12 particles with the Coulomb repulsion 1/r in a periodic 2D cell

12 identical classical particles lie in a periodic cell of area 12, which is a 1 : 3 rectangle. They and their images interact by v(r) = 1/r, in a uniform neutralizing background. Enclose e₀, the least value of the energy per particle e.

Bounds, including those on the frustration, are rounded outwards (lower ones down, upper ones up). Gaps come from the printed bounds.

The edges are 2, 6, and the wave exp(2πik·x) with indices (n₁ n₂) has k² = q/36, where q = 9n₁² + n₂². Take Ewald's split v = s + w with s = erfc(√π r)/r, and let a hat denote the Fourier transform. Then e = b + ½ Σ s(r) + ½ Σ m ŵ(k). The first sum is over a particle's partners and images, averaged over particles, and the second over k ≠ 0, with m = |Σ exp(2πik·x)|²/144. The constant is b = [−ŝ(0) − w(0)]/2 = −2. Both sums are nonnegative, and a particle's own images give 2.68×10⁻⁷, so e₀ ≥ −2.0000.

A Bravais lattice fits if its reciprocal basis has integer indices with determinant ±12. The best found are:
basis | q | first three r (partners) | ½ Σ s | ½ Σ m ŵ | e, at most
(2 0) (1 6) | 36, 45 | 1 (2), 1.118 (4), 1.803 (4) | 0.02127 | 0.02127 | −1.95746
(0 6) (2 2) | 36, 40 | 1 (2), 1.054 (2), 1.202 (2) | 0.02218 | 0.02218 | −1.95564
(0 6) (2 1) | 36, 37 | 1 (2), 1.014 (2), 1.302 (2) | 0.02401 | 0.02401 | −1.95198
(1 5) (2 −2) | 34, 40 | 0.972 (2), 1.054 (2), 1.269 (2) | 0.02430 | 0.02430 | −1.95140
None of 304 numerical descents beats the first.

Following Delsarte and Yudin, move a function g(x) = Σ g_k cos(2πk·x)/12 from the first sum to the second. Both stay nonnegative if g lies below s summed over images and g_k ≥ −ŵ(k), and the bound rises by [g₀ − g(0)]/2. Linear programs find g, and Taylor bounds on boxes prove the inequality. Gaps are relative to the 0.0425 between b and the upper bound. Unused waves have g_k = 0, so their ½ Σ m ŵ is dropped, which is listed for the best trial on the same scale. The relaxed (dual) optimum can give an unused wave an impossible m ≤ −0.002, and the first with k² < 5.5 is named.
q up to | waves | lower bound | gap | dropped | violated | seconds
10 | 12 | −1.9926 | 83% | 50% | m(1 2) = −0.31 | 0.1
18 | 22 | −1.9830 | 60% | 50% | m(0 5) = −0.015 | 0.1
40 | 44 | −1.9723 | 35% | 21% | m(1 7) = −0.054 | 0.2
73 | 76 | −1.95933 | 4.4% | under 0.1% | m(0 9) = −0.40 | 0.2
117 | 126 | −1.95770 | 0.56% | under 0.1% | m(0 11) = −0.027 | 0.4
181 | 198 | −1.95769 | 0.54% | under 0.1% | m(0 14) = −0.0030 | 0.6
So −1.95769 ≤ e₀ ≤ −1.95746.

Some waves of the best certificate, with m averaged over those related by symmetry (uncertified; 0 means zero within the solvers' tolerance):
indices | number | q | k | ŵ | ŵ + g_k | m, relaxed | m, trial
(0 1) | 2 | 1 | 0.167 | 4.06 | 4.09 | 0 | 0
(0 2) | 2 | 4 | 0.333 | 1.21 | 1.22 | 0 | 0
(0 3) | 2 | 9 | 0.500 | 0.420 | 0.408 | 0 | 0
(1 1) | 4 | 10 | 0.527 | 0.354 | 0.340 | 0 | 0
(1 2) | 4 | 13 | 0.601 | 0.220 | 0.200 | 0 | 0
(0 4) | 2 | 16 | 0.667 | 0.142 | 0.115 | 0 | 0
(1 3) | 4 | 18 | 0.707 | 0.108 | 0.0828 | 0 | 0
(0 5) | 2 | 25 | 0.833 | 0.0441 | 0.0199 | 0 | 0
(1 4) | 4 | 25 | 0.833 | 0.0441 | 0.0198 | 0 | 0
(1 5) | 4 | 34 | 0.972 | 0.0153 | 0 | 0.049 | 0
(0 6) | 2 | 36 | 1.000 | 0.0122 | 0 | 0.36 | 0
(2 0) | 2 | 36 | 1.000 | 0.0122 | 0 | 0.46 | 1
(2 1) | 4 | 37 | 1.014 | 0.0109 | 0 | 0.029 | 0
(2 2) | 4 | 40 | 1.054 | 0.00781 | 0 | 0.044 | 0
(1 6) | 4 | 45 | 1.118 | 0.00454 | 0 | 0.53 | 1
(2 3) | 4 | 45 | 1.118 | 0.00454 | 0 | 0.33 | 0
(0 7) | 2 | 49 | 1.167 | 0.00296 | 0 | 0.054 | 0
(2 4) | 4 | 52 | 1.202 | 0.00216 | 0 | 0.092 | 0
(1 7) | 4 | 58 | 1.269 | 0.00115 | 0.0019 | 0 | 0
(2 5) | 4 | 61 | 1.302 | 0.000847 | 0.00087 | 0 | 0
Over all waves, and from unrounded values, the trial's ½ Σ (ŵ + g_k) m is under 1% of the gap, and its pairs' s − g is the rest.

The infinite triangular crystal has e = −1.960516. This cell provably frustrates it, by between 0.00282 and 0.00306 per particle.